Ground-state positivity for a compass model on a bow tie

Each site has a spin ½ with Pauli matrices X, Y, Z, and a string is a product of these. Without a trial state, bound ⟨O⟩ from below in every ground state, for
  (a) H = −2Z₁Z₂ + X₁X₃ + X₂X₃ + Z₃Z₄ + Y₃Y₅ − 2X₄X₅
    O = −Z₃Z₄
  (b) H = −X₁X₂ − Y₁Y₃ − Z₂Z₃ − X₃X₄ − Z₃Z₅ − Y₄Y₅
    O = Z₃Z₅
  (c) H = 2X₁X₂ + 2Z₁Z₃ + 2Z₂Z₃ + 2X₃X₄ + Y₃Y₅ + 2Z₄Z₅
    O = −X₃X₄

Lower bounds are rounded down. Percentages come from the rounded numbers as printed.

(a) No operator A can lower a ground state's energy E₀, so ⟨A†[H, A]⟩ = ⟨A†(H − E₀)A⟩ ≥ 0. Write Re for the Hermitian part. Squares have nonnegative means in any state. A commutator with H has mean 0 in any eigenstate. Take
  A₁ = 4X₄ − iZ₃Y₄
    [H, A₁] = −2X₁Y₃Y₄ − 2X₂Y₃Y₄ + 8iZ₃Y₄ − 2X₄ + 2X₃Y₄Y₅ − 4Z₃Z₄X₅
    Re(A₁†[H, A₁]) = −16 − 2X₁X₃ − 2X₂X₃ − 34Z₃Z₄ − 2Y₃Y₅ + 4X₄X₅
  A₂ = 7Z₃Z₄ + 2X₄X₅ + 2iX₁Y₃Z₄ + 2iX₂Y₃Z₄ − 2iX₃Z₄Y₅ − 3iZ₃Y₄X₅
    A₂†A₂ = 74 + 28X₁X₃ + 28X₂X₃ + 28Y₃Y₅ − 42X₄X₅ + 8X₁Y₃Y₄X₅ + 8X₂Y₃Y₄X₅ + 12Z₃Z₄ + 8X₁X₂ − 12X₁X₃X₄X₅ − 12X₂X₃X₄X₅
  i[H, Z₃Y₄X₅]/2 = X₁Y₃Y₄X₅ + X₂Y₃Y₄X₅ + X₄X₅ + 2Z₃Z₄, whose mean is 0
Let W = 14Re(A₁†[H, A₁]) + A₂†A₂ − 8(i[H, Z₃Y₄X₅]/2), and compare it with O term by term:
operator | coefficient in W | in 480·O
Z₃Z₄ | 14·(−34) + 12 − 8·2 = −480 | −480
X₁X₃ | 14·(−2) + 28 = 0 | 0
X₂X₃ | 14·(−2) + 28 = 0 | 0
Y₃Y₅ | 14·(−2) + 28 = 0 | 0
X₄X₅ | 14·4 − 42 − 8 = 6 | 0
X₁Y₃Y₄X₅ | 8 − 8 = 0 | 0
X₂Y₃Y₄X₅ | 8 − 8 = 0 | 0
X₁X₂ | 8 | 0
X₁X₃X₄X₅ | −12 | 0
X₂X₃X₄X₅ | −12 | 0
1 | 14·(−16) + 74 = −150 | 0
So 480·O = W + 150 − 6X₄X₅ − 8X₁X₂ + 12X₁X₃X₄X₅ + 12X₂X₃X₄X₅. As ⟨W⟩ ≥ 0 and no string's mean exceeds 1 in size, ⟨O⟩ ≥ (150 − 6 − 8 − 12 − 12)/480 = 7/30 ≥ 0.2333.

Numerically (uncertified) the least mean is 0.316, of which the bound proves 74%.

(b) Take
  A₁ = 5Y₅ − 2iZ₃X₅
    [H, A₁] = −4Y₁X₃X₅ + 4Y₃X₄X₅ + 10iZ₃X₅ − 4Y₅ + 4Z₃Y₄Z₅
    Re(A₁†[H, A₁]) = −40 + 8Y₁Y₃ + 8X₃X₄ + 58Z₃Z₅ + 8Y₄Y₅
  A₂ = 10 − 5Z₃Z₅ − 4Y₁Y₃ − 4X₃X₄ − 4Y₄Y₅
    A₂² = 173 − 100Z₃Z₅ − 80Y₁Y₃ − 80X₃X₄ − 80Y₄Y₅ + 32Y₁Y₃Y₄Y₅
Let W = 10Re(A₁†[H, A₁]) + A₂²:
operator | in W | in 480·O
Z₃Z₅ | 10·58 − 100 = 480 | 480
Y₁Y₃ | 10·8 − 80 = 0 | 0
X₃X₄ | 10·8 − 80 = 0 | 0
Y₄Y₅ | 10·8 − 80 = 0 | 0
Y₁Y₃Y₄Y₅ | 32 | 0
1 | 10·(−40) + 173 = −227 | 0
So 480·O = W + 227 − 32Y₁Y₃Y₄Y₅. Thus ⟨O⟩ ≥ (227 − 32)/480 = 13/32 ≥ 0.4062.

Numerically the least mean is 0.550, of which the bound proves 74%.

(c) Take
  A₁ = 8Z₃ + 3iY₃X₄ − iX₃Y₅
    [H, A₁] = 12Z₁X₃X₄ + 4Z₁Y₃Y₅ + 12Z₂X₃X₄ + 4Z₂Y₃Y₅ − 32iY₃X₄ − 14Z₃ + 16iX₃Y₅ − 12Y₃Y₄Z₅ − 4X₃Z₄X₅
    Re(A₁†[H, A₁]) = −224 − 40Z₁Z₃ − 40Z₂Z₃ − 298X₃X₄ − 142Y₃Y₅ − 40Z₄Z₅
  A₂ = 10X₃X₄ − 3Z₄Z₅ − 4iZ₁Y₃X₄ − 4iZ₂Y₃X₄ + 3iZ₃X₄Y₅ − 2iX₃Y₄Z₅
    A₂†A₂ = 154 + 80Z₁Z₃ + 80Z₂Z₃ + 60Y₃Y₅ + 40Z₄Z₅ − 24Z₁Y₃Y₄Z₅ − 24Z₂Y₃Y₄Z₅ + 12X₃X₄ + 32Z₁Z₂ + 16Z₁Z₃Z₄Z₅ + 16Z₂Z₃Z₄Z₅
  i[H, Z₃X₄Y₅]/2 = 2Y₃Y₅ − X₃X₄, whose mean is 0
  i[H, X₃Y₄Z₅]/2 = −2Z₁Y₃Y₄Z₅ − 2Z₂Y₃Y₄Z₅ − 2Z₄Z₅ + 2X₃X₄, whose mean is 0
Let W = 2Re(A₁†[H, A₁]) + A₂†A₂ + 112(i[H, Z₃X₄Y₅]/2) − 12(i[H, X₃Y₄Z₅]/2):
operator | in W | in 720·O
X₃X₄ | 2·(−298) + 12 + 112·(−1) − 12·2 = −720 | −720
Z₁Z₃ | 2·(−40) + 80 = 0 | 0
Z₂Z₃ | 2·(−40) + 80 = 0 | 0
Y₃Y₅ | 2·(−142) + 60 + 112·2 = 0 | 0
Z₄Z₅ | 2·(−40) + 40 − 12·(−2) = −16 | 0
Z₁Y₃Y₄Z₅ | −24 − 12·(−2) = 0 | 0
Z₂Y₃Y₄Z₅ | −24 − 12·(−2) = 0 | 0
Z₁Z₂ | 32 | 0
Z₁Z₃Z₄Z₅ | 16 | 0
Z₂Z₃Z₄Z₅ | 16 | 0
1 | 2·(−224) + 154 = −294 | 0
So 720·O = W + 294 + 16Z₄Z₅ − 32Z₁Z₂ − 16Z₁Z₃Z₄Z₅ − 16Z₂Z₃Z₄Z₅. Thus ⟨O⟩ ≥ (294 − 16 − 32 − 16 − 16)/720 = 107/360 ≥ 0.2972.

Numerically the least mean is 0.400, of which the bound proves 74%.